The monomer–dimer gas on the square lattice with axial second neighbours

The infinite square lattice with axial second neighbours has a site at each integer (r₁,r₂). Bonds join sites that differ by (1,0), (0,1) or (2,0). Dimers cover bonds, no two sharing a site, with activity z = 1. Bound the pressure p = lim (ln Z)/N per site.

Bounds are rounded outwards (lower ones down, upper ones up). Gaps and percentages come from the printed numbers.

By Heilmann–Lieb the matching polynomial's roots are real, with squares x ≤ 4(6 − 1) = 20. So p is the mean of g(x) = ½ ln(1 + x), whose derivatives alternate in sign. By Godsil, ⟨xᵏ⟩ counts closed walks of length 2k on the tree of self-avoiding paths.

From any site, the paths of 1, 2, … steps number 6, 30, 144, 672, 3086, and the closed walks of 2, 4, … steps 6, 6² + 6×5 = 66, 6³ + 2×6×30 + 6×5² + 144 = 870, then 12522 and 189816.
With one ring of 3 bonds per cell, the mean first departs from that on the tree of all non-reversing paths at k = 3: 876 − 6×1 = 870.

For k = 0, 1, …, the moments mₖ = ⟨xᵏ⟩ begin 1, 6, 66, 870, 12522, 189816, 2976954, 47821682. The means of (20 − x)xᵏ begin 14, 54, 450, 4878, 60624, 819366.

A Gauss, Radau or Lobatto rule replaces the spectrum by a few weighted nodes with the same moments up to order K, fixing none, one or both ends of x's range as nodes. The others are the roots of a polynomial that is orthogonal under the weight which vanishes at those ends. The rule integrates a Hermite interpolant of g, whose remainder has one sign, so rules with a node at 0 give lower bounds and the others upper bounds.
K = 1: Lobatto gives (7/10) g(0) + (3/10) g(20), so p ≥ 0.456.
   Gauss gives g(6), so p ≤ 0.973.
K = 2: Radau gives (5/11) g(0) + (6/11) g(11), so p ≥ 0.677.
   Radau gives (98/113) g(27/7) + (15/113) g(20) ≈ 0.6853 + 0.2021, so p ≤ 0.888.
K = 3: Lobatto gives (47/125) g(0) + (486/875) g(25/3) + (12/175) g(20) ≈ 0 + 0.620 + 0.104, so p ≥ 0.724.
   Gauss, from the roots of 5x² − 79x + 144, gives 0.6639 g((79 − √3361)/10) + 0.3361 g((79 + √3361)/10) ≈ 0.376 + 0.452, so p ≤ 0.828.
K = 4: Radau, from the roots of 2x² − 41x + 161, gives (47/161) g(0) + 0.4809 g((41 − √393)/4) + 0.22715 g((41 + √393)/4) ≈ 0 + 0.442 + 0.316, so p ≥ 0.758.
   Radau, from the roots of x² − 13x + 18, gives 0.5838 g((13 − √97)/2) + 0.3782 g((13 + √97)/2) + (3/79) g(20) ≈ 0.2762 + 0.4765 + 0.0578, so p ≤ 0.811.
K = 5: Lobatto, from the roots of 188x² − 3329x + 10759, gives 0.2577 g(0) + 0.4487 g(4.254) + 0.2719 g(13.45) + 0.02167 g(20) ≈ 0 + 0.372 + 0.363 + 0.033, so p ≥ 0.768.
   Gauss, from the roots of 188x³ − 4729x² + 28959x − 25200, gives 0.4789 g(1.039) + 0.3569 g(8.007) + 0.1642 g(16.11) ≈ 0.171 + 0.392 + 0.233, so p ≤ 0.796.
K = 6: Radau, from the roots of 4200x³ − 124996x² + 1043593x − 2120503, gives 0.2144 g(0) + 0.3877 g(3.003) + 0.2728 g(10.08) + 0.12505 g(16.677) ≈ 0 + 0.2689 + 0.3281 + 0.1796, so p ≥ 0.776.
   Radau, from the roots of 83190x³ − 1865242x² + 9858931x − 7058871, gives 0.4346 g(0.8464) + 0.3489 g(6.772) + 0.2040 g(14.80) + 0.01245 g(20) ≈ 0.133 + 0.358 + 0.282 + 0.019, so p ≤ 0.792.

Gaps are relative to the last row's midpoint, p ≈ 0.784, and K = 9 is skipped.
K | p ≥ | p ≤ | gap/p
6 | 0.776 | 0.792 | 2.0%
7 | 0.7790 | 0.7874 | 1.1%
8 | 0.7814 | 0.7861 | 0.60%
10 | 0.7828 | 0.7845 | 0.22%
11 | 0.78312 | 0.78401 | 0.11%
These rules and 11 exact moments took 1 s. The Mayer series begins 3 − 33/2 + 145 − 6261/4 ≈ −1434, with growing terms. Over a range of z, K = 8 gives:
z | p ≥ | p ≤
1/4 | 0.383194 | 0.383277
1/2 | 0.56415 | 0.56500
1 | 0.7814 | 0.7861
2 | 1.026 | 1.043
4 | 1.290 | 1.330
10 | 1.655 | 1.744

The covered share of the sites is ρ = ⟨zx/(1 + zx)⟩. Its derivatives in x alternate too, and the rules without the top node are Padé approximants. These are the first few.
ρ ≤ 6z/(1 + 6z) ≤ 0.8572
ρ ≥ 6z/(1 + 11z) = 0.5000
ρ ≤ (30z + 144z²)/(5 + 79z + 144z²) ≤ 0.7632
ρ ≥ (12z + 114z²)/(2 + 41z + 161z²) ≥ 0.6176
ρ ≤ (1128z + 15966z² + 25200z³)/(188 + 4729z + 28959z² + 25200z³) ≤ 0.7160
K = 11 gives 0.6783 ≤ ρ ≤ 0.6833. The Bethe approximation, which ignores rings, gives p ≈ 0.78499, and that lies 0.13% of p above the upper bound. As z → ∞, the upper rule for ½⟨ln x⟩ puts the entropy of close-packed dimers at most 0.5258 per site, where the Brègman–Kahn–Lovász bound ln(6!)/12 is 0.5483.